Building the Kantorovich potential of five electrons on 9 sites of a square lattice

A finite lattice model has five electrons, at most one per site. The sites are A (2,0), B (2,1), C (0,2), D (1,2), E (2,2), F (3,2), G (3,3), H (3,4), J (4,4):

      A
      B
  C D E F
        G
        H J

The gate-screened pair energy 100(1/r − 1/√(r² + 4)) is rounded to w = 55, 30, 15, 11, 6, 6, 5, 3, 2, 2 at squared distances r² = 1, 2, 4, 5, 8, 9, 10, 13, 17, 20. The mean occupations are ρ = A 0.25, B 0.35, C 0.25, D 0.35, E 0.45, F 0.6, G 0.85, H 0.95, J 0.95. A plan is a mixture of configurations (lists of occupied sites) with these means, and V is the least mean repulsion of any plan. No quantum state with these occupations has less.

The pair energies are
   B  C  D  E  F  G  H  J
A 55  6 11 15 11  5  2  2
B    11 30 55 30 11  5  3
C       55 15  6  5  3  2
D          55 15 11  6  3
E             55 30 11  6
F                55 15 11
G                   55 30
H                      55

Given any potential u on the sites, call a configuration's repulsion minus its sum of u its net energy. If c is the lowest of the 126 net energies, averaging gives V ≥ c + Σ u_i ρ_i. Start from u = 0. The lowest configuration is ACFHJ, so V ≥ c = 6 + 11 + 2 + 2 + 6 + 3 + 2 + 15 + 11 + 55 = 113.

If every lowest configuration has at most k electrons in a set S, but ρ(S) > k, raising u on S by δ gains δ(ρ(S) − k), until a fuller configuration ties. Each step scans many sets for an S with a large gain. It lists the configurations that are lowest, then one that ties with them soonest and its present net energy. A site written twice counts double, and is raised by 2δ.
1. S = EFGHJ has ρ = 3.8 but gets 3 from ACFHJ. CEFHJ has 4 there, at 179, so δ = 66. Now u = (0, 0, 0, 0, 66, 66, 66, 66, 66), c = −85, V ≥ 165.8.
2. S = BGH has ρ = 2.15 but gets 1 from ACFHJ, CEFHJ. BCFHJ has 2 there, at 141 − 66 − 66 − 66 = −57, so δ = 28. Now u = (0, 28, 0, 0, 66, 66, 94, 94, 66), c = −113, V ≥ 198.
3. S = DFG has ρ = 1.8 but gets 1 from ACFHJ, BCFHJ, CEFHJ. ADFHJ has 2 there, at 131 − 66 − 94 − 66 = −95, so δ = 18. Now u = (0, 28, 0, 18, 66, 84, 112, 94, 66), c = −131, V ≥ 212.4.
4. S = BDEFGHJ has ρ = 4.5 but gets at most 4 from ACFHJ, ADFHJ, BCFHJ, CEFHJ. DFGHJ has 5 there, at 256 − 18 − 84 − 112 − 94 − 66 = −118, so δ = 13. Now u = (0, 41, 0, 31, 79, 97, 125, 107, 79), c = −183, V ≥ 218.9.
5. S = BEG has ρ = 1.65 but gets at most 1 from ADFHJ, BCFHJ, CEFHJ, DFGHJ. AEGHJ has 2 there, at 211 − 79 − 125 − 107 − 79 = −179, so δ = 4. Now u = (0, 45, 0, 31, 83, 97, 129, 107, 79), c = −187, V ≥ 221.5.
6. S = BCDEG has ρ = 2.25 but gets 2 from AEGHJ, BCFHJ, BFGHJ, CEFHJ, DFGHJ. BCFGJ has 3 there, at 164 − 45 − 97 − 129 − 79 = −186, so δ = 1. Now u = (0, 46, 1, 32, 84, 97, 130, 107, 79), c = −189, V ≥ 221.75.
7. S = ABCDEFGH has ρ = 4.05 but gets 4 from AEGHJ, BCFGJ, BCFHJ, BFGHJ, CEFHJ, CEGHJ, DFGHJ. BCFGH has 5 there, at 196 − 46 − 1 − 97 − 130 − 107 = −185, so δ = 4. Now u = (4, 50, 5, 36, 88, 101, 134, 111, 79), c = −205, V ≥ 221.95.
8. S = BDE has ρ = 1.15 but gets 1 from AEGHJ, BCFGH, BCFGJ, BCFHJ, BFGHJ, CEFHJ, CEGHJ, DFGHJ. BDFHJ has 2 there, at 173 − 50 − 36 − 101 − 111 − 79 = −204, so δ = 1. Now u = (4, 51, 5, 37, 89, 101, 134, 111, 79), c = −206, V ≥ 222.1.
9. S = BDEEFG has ρ = 3.05 but gets at most 3 from AEGHJ, BCFGH, BCFGJ, BCFHJ, BDFHJ, BFGHJ, CEFHJ, CEGHJ, DFGHJ. BDFGJ has 4 there, at 199 − 51 − 37 − 101 − 134 − 79 = −203, so δ = 3. Now u = (4, 54, 5, 40, 95, 104, 137, 111, 79), c = −215, V ≥ 222.25.

The lowest configurations can now be mixed into ρ, and such a plan attains the bound:
probability | configuration | repulsion | sum of u
0.25 | AEGHJ | 15 + 5 + 2 + 2 + 30 + 11 + 6 + 55 + 30 + 55 = 211 | 426
0.25 | DFGHJ | 15 + 11 + 6 + 3 + 55 + 15 + 11 + 55 + 30 + 55 = 256 | 471
0.1 | BDFHJ | 30 + 30 + 5 + 3 + 15 + 6 + 3 + 15 + 11 + 55 = 173 | 388
0.1 | BFGHJ | 30 + 11 + 5 + 3 + 55 + 15 + 11 + 55 + 30 + 55 = 270 | 485
0.1 | CEGHJ | 15 + 5 + 3 + 2 + 30 + 11 + 6 + 55 + 30 + 55 = 212 | 427
0.05 | BCFGH | 11 + 30 + 11 + 5 + 6 + 5 + 3 + 55 + 15 + 55 = 196 | 411
0.05 | BCFGJ | 11 + 30 + 11 + 3 + 6 + 5 + 2 + 55 + 11 + 30 = 164 | 379
0.05 | BEGHJ | 55 + 11 + 5 + 3 + 30 + 11 + 6 + 55 + 30 + 55 = 261 | 476
0.05 | CEFHJ | 15 + 6 + 3 + 2 + 55 + 11 + 6 + 15 + 11 + 55 = 179 | 394
Hence V = 0.25·211 + 0.25·256 + 0.1·173 + 0.1·270 + 0.1·212 + 0.05·196 + 0.05·164 + 0.05·261 + 0.05·179 = 222.25, which is 37.25 below the mean field, Σ_{i<j} w_ij ρ_i ρ_j ≈ 259.5. Relative to that 37.25, the gap was 293% initially, 65% after step 2, 2.0% after step 5, 0.81% after step 7 and 0.40% after step 8.